Density-matrix bounds for H₂NP⁺ as the N–H1 bond stretches, (5e, 5o)

The model geometry is planar C2v, with these bond lengths in Å: P–N 1.60; each N–H 1.03. Angle: H1–N–H2 113°. From there N–H1 is set to r = 0.9, 1.03, 1.2, 1.5, 1.8, 2.1 and 2.6 Å, the pieces moving rigidly. At each point H is the Coulomb Hamiltonian of 5 electrons in the 5 natural orbitals of a ²A′ CASSCF/def2-SVP solution, with 9 inner orbitals (7 a′, 2 a″) kept full. This finite model is defined by its integrals in double precision, and its lower bounds say nothing about the continuum.

Orbitals at 1.03 Å (Cs labels; main atomic weights):
1 (a′): σ(N–H1); N 2p 51%, H1 1s 33%
2 (a′): on P; P 3s 69%, P 3p 23%
3 (a′): P 3p
4 (a″): π*(P–N); P 3p 67%, N 2p 14%, non-valence 19%
5 (a′): σ*(N–H1); H1 1s 60%, N 2p 23%

E(r) is H's lowest doublet eigenvalue, in millihartree (mEh) from −395.905 hartree. The correlation energy will mean its depth below Φ, the high-spin determinant of these orbitals with most weight in that state. How do the lower bounds hold up along this path, and what do they prove about its shape?

Energy bounds are rounded outwards (lower ones down, upper ones up). The gaps and percentages that follow come from the printed numbers, and are rounded up where marked ≤.

⟨H⟩ is linear in the one- and two-electron density matrices (the moments), so its minimum under conditions that every state obeys is a lower bound, here certified in interval arithmetic. The minimizing moments are called the optimum. With annihilators a, occupations n = a†a and their total N, ⟨B†B⟩ ≥ 0 for any linear combination B of monomials aa (D), a†a† (Q) or a†a (G). For aaa (T1) or a†aa (T2), the three-electron terms cancel in ⟨B†B + BB†⟩ ≥ 0. With S_z = S = 1/2, the sum rules are ⟨X(N↑ − 3)⟩ = ⟨X(N↓ − 2)⟩ = ⟨XS₊⟩ = 0 for X = 1 or a†a.

Full CI gives the trial state Ψ (²A′), which is numerically exact, so the gaps below are the lower bounds' own slack.
r | natural occupations | weight of Φ | correlation energy | E ≤
0.9 Å | 1.99 1.96 1.00 0.04 0.01 | 0.98 | 29.1 | −15.254
1.03 Å | 1.98 1.96 1.00 0.04 0.02 | 0.97 | 32.5 | −32.969
1.2 Å | 1.97 1.96 1.00 0.04 0.03 | 0.97 | 37.7 | −17.260
1.5 Å | 1.96 1.93 1.00 0.07 0.04 | 0.95 | 49.7 | 38.098
1.8 Å | 1.96 1.86 1.00 0.15 0.03 | 0.89 | 71.3 | 85.162
2.1 Å | 1.96 1.83 1.00 0.17 0.03 | 0.88 | 69.4 | 103.322
2.6 Å | 1.97 1.86 1.00 0.14 0.03 | 0.91 | 59.5 | 101.760

Lower bounds, with each gap as a share of the correlation energy:
r | DQ | DQG | DQG+T1 | DQG+T1+T2
0.9 Å | −22.27 (24%) | −15.311 (0.20%) | −15.260 (0.021%) | −15.256 (≤ 0.0069%)
1.03 Å | −40.82 (24%) | −33.052 (0.26%) | −32.977 (0.025%) | −32.970 (≤ 0.0031%)
1.2 Å | −26.57 (25%) | −17.399 (0.37%) | −17.272 (0.032%) | −17.261 (≤ 0.0027%)
1.5 Å | 26.11 (24%) | 37.761 (0.68%) | 38.076 (0.044%) | 38.097 (≤ 0.0021%)
1.8 Å | 68.94 (23%) | 84.354 (1.1%) | 85.114 (0.067%) | 85.161 (≤ 0.0015%)
2.1 Å | 75.1 (41%) | 102.026 (1.9%) | 103.256 (0.095%) | 103.321 (≤ 0.0015%)
2.6 Å | 78.1 (40%) | 100.665 (1.8%) | 101.708 (0.087%) | 101.759 (≤ 0.0017%)
mean seconds | 0.06 | 0.1 | 0.2 | 0.9

Next is the DQG optimum, uncertified. An eigenvalue is the least value of a condition's mean square over B with coefficients of norm 1 (– if above −10⁻⁵).
r | DQG gap | largest difference from Ψ's occupations | T1 eigenvalue | T2 eigenvalue | gap closed by T1
0.9 Å | 0.057 | 0.0001 | −0.00031 | −0.00099 | 89%
1.03 Å | 0.083 | 0.0002 | −0.00046 | −0.00096 | 90%
1.2 Å | 0.139 | 0.0004 | −0.00065 | −0.0012 | 91%
1.5 Å | 0.337 | 0.0008 | −0.0014 | −0.0032 | 93%
1.8 Å | 0.808 | 0.0025 | −0.0046 | −0.0097 | 94%
2.1 Å | 1.296 | 0.0057 | −0.0094 | −0.013 | 95%
2.6 Å | 1.095 | 0.0056 | −0.011 | −0.015 | 95%

At 1.03 Å, Ψ has the leading weights |22100⟩ 0.974, |20120⟩ 0.018, |02102⟩ 0.0077 (digits are occupations of that point's natural orbitals, in order). The DQG optimum violates T1, for example on orbitals 1 [σ(N–H1)], 2 [on P], 4 [π*(P–N)] and 5 [σ*(N–H1)]. Take B₁ = a₅↑a₄↑a₁↓ and B₂ = a₅↑a₄↑a₂↓ (braces are anticommutators).
rounded mean of | Ψ | DQG
{B₁†, B₁} = n₁↓n₄↑n₅↑ + (1−n₁↓)(1−n₄↑)(1−n₅↑) = 1 − n₁↓ − n₄↑ − n₅↑ + n₁↓n₄↑ + n₁↓n₅↑ + n₄↑n₅↑ | 0.00003 | −0.00005
{B₂†, B₂} = n₂↓n₄↑n₅↑ + (1−n₂↓)(1−n₄↑)(1−n₅↑) | 0.00001 | −0.00009
{B₁†, B₂} = [n₄↑n₅↑ − (1−n₄↑)(1−n₅↑)]a†₁↓a₂↓ = −(1 − n₄↑ − n₅↑)a†₁↓a₂↓ | 0.00000 | −0.00033
The last column's −0.00009 for B₂ is already impossible, and the cross term makes it worse. For B = B₁ + B₂, ⟨B†B + BB†⟩ = −0.00005 − 0.00009 − 2×0.00033 = −0.00080, against 0.00004 in Ψ. Alone, this 2×2 block gives E ≥ −33.050, closing 2.4% of the gap.

At 2.1 Å, where the DQG gap is largest in mEh, Ψ has the leading weights |22100⟩ 0.876, |20120⟩ 0.057, |21110⟩ 0.043. The DQG optimum violates T2, for example on orbitals 1 [on P], 2 [mixed] and 5 [π*(P–N)]. Take B₁ = a†₁↓a₅↓a₂↑ and B₂ = a†₂↓a₅↓a₁↑.
rounded mean of | Ψ | DQG
{B₁†, B₁} = (1−n₁↓)n₂↑n₅↓ + n₁↓(1−n₂↑)(1−n₅↓) = n₁↓ − n₁↓n₂↑ − n₁↓n₅↓ + n₂↑n₅↓ | 0.0807 | 0.0665
{B₂†, B₂} = n₁↑(1−n₂↓)n₅↓ + (1−n₁↑)n₂↓(1−n₅↓) | 0.0016 | −0.0006
{B₁†, B₂} = −[n₅↓ + (1−n₅↓)]a†₂↑a†₂↓a₁↓a₁↑ = −a†₂↑a†₂↓a₁↓a₁↑ | −0.0098 | −0.0131
The last column's −0.0006 for B₂ is already impossible, and the cross term makes it worse. For B = B₁ + 4B₂, ⟨B†B + BB†⟩ = 0.0665 − 16×0.0006 − 8×0.0131 = −0.0479, against 0.0279 in Ψ. Alone, this 2×2 block gives E ≥ 102.056, closing 2.3% of the gap.

That optimum also violates T1, for example on orbitals 1 [on P], 4 [mixed] and 5 [π*(P–N)]. For B = a₅↓a₄↑a₁↑, {B†, B} = n₁↑n₄↑n₅↓ + (1−n₁↑)(1−n₄↑)(1−n₅↓) = 1 − n₁↑ − n₄↑ − n₅↓ + n₁↑n₄↑ + n₁↑n₅↓ + n₄↑n₅↓ has the rounded mean 0.000 in Ψ, but −0.002 in that optimum. Alone, this inequality gives E ≥ 102.040, closing 1.1% of the gap.

At 2.6 Å, Ψ has the leading weights |22100⟩ 0.915, |20120⟩ 0.065, |02102⟩ 0.014. The DQG optimum violates T2, for example on orbitals 1 [on P] and 2, 4 [mixed]. Take B₁ = a†₄↓a₂↓a₁↑ and B₂ = a†₂↑a₄↑a₁↑.
rounded mean of | Ψ | DQG
{B₁†, B₁} = n₁↑n₂↓(1−n₄↓) + (1−n₁↑)(1−n₂↓)n₄↓ = n₄↓ + n₁↑n₂↓ − n₁↑n₄↓ − n₂↓n₄↓ | 0.916 | 0.936
{B₂†, B₂} = n₁↑(1−n₂↑)n₄↑ + (1−n₁↑)n₂↑(1−n₄↑) | 0.080 | 0.059
{B₁†, B₂} = [n₁↑ + (1−n₁↑)]a†₂↑a†₂↓a₄↓a₄↑ = a†₂↑a†₂↓a₄↓a₄↑ | −0.248 | −0.246
In the last column the cross term's size exceeds the Cauchy–Schwarz limit √(0.936×0.059) = 0.235. For B = B₁ + 4B₂, ⟨B†B + BB†⟩ = 0.936 + 16×0.059 − 8×0.246 = −0.088, against 0.212 in Ψ. Alone, this 2×2 block, the better of two tried, gives E ≥ 100.685, closing 1.8% of the gap.

One point's lower bound and another's upper bound enclose E(2.6 Å) − E(1.03 Å), which the trial energies put at 134.729.
conditions | at least | at most | width over that
DQG | 100.665 − (−32.969) = 133.634 | 101.760 − (−33.052) = 134.812 | 0.87%
DQG+T1 | 101.708 − (−32.969) = 134.677 | 101.760 − (−32.977) = 134.737 | 0.045%
DQG+T1+T2 | 101.759 − (−32.969) = 134.728 | 101.760 − (−32.970) = 134.73 | 0.0015%
DQ proves that 1.03 Å is the lowest of these points in this orbital space.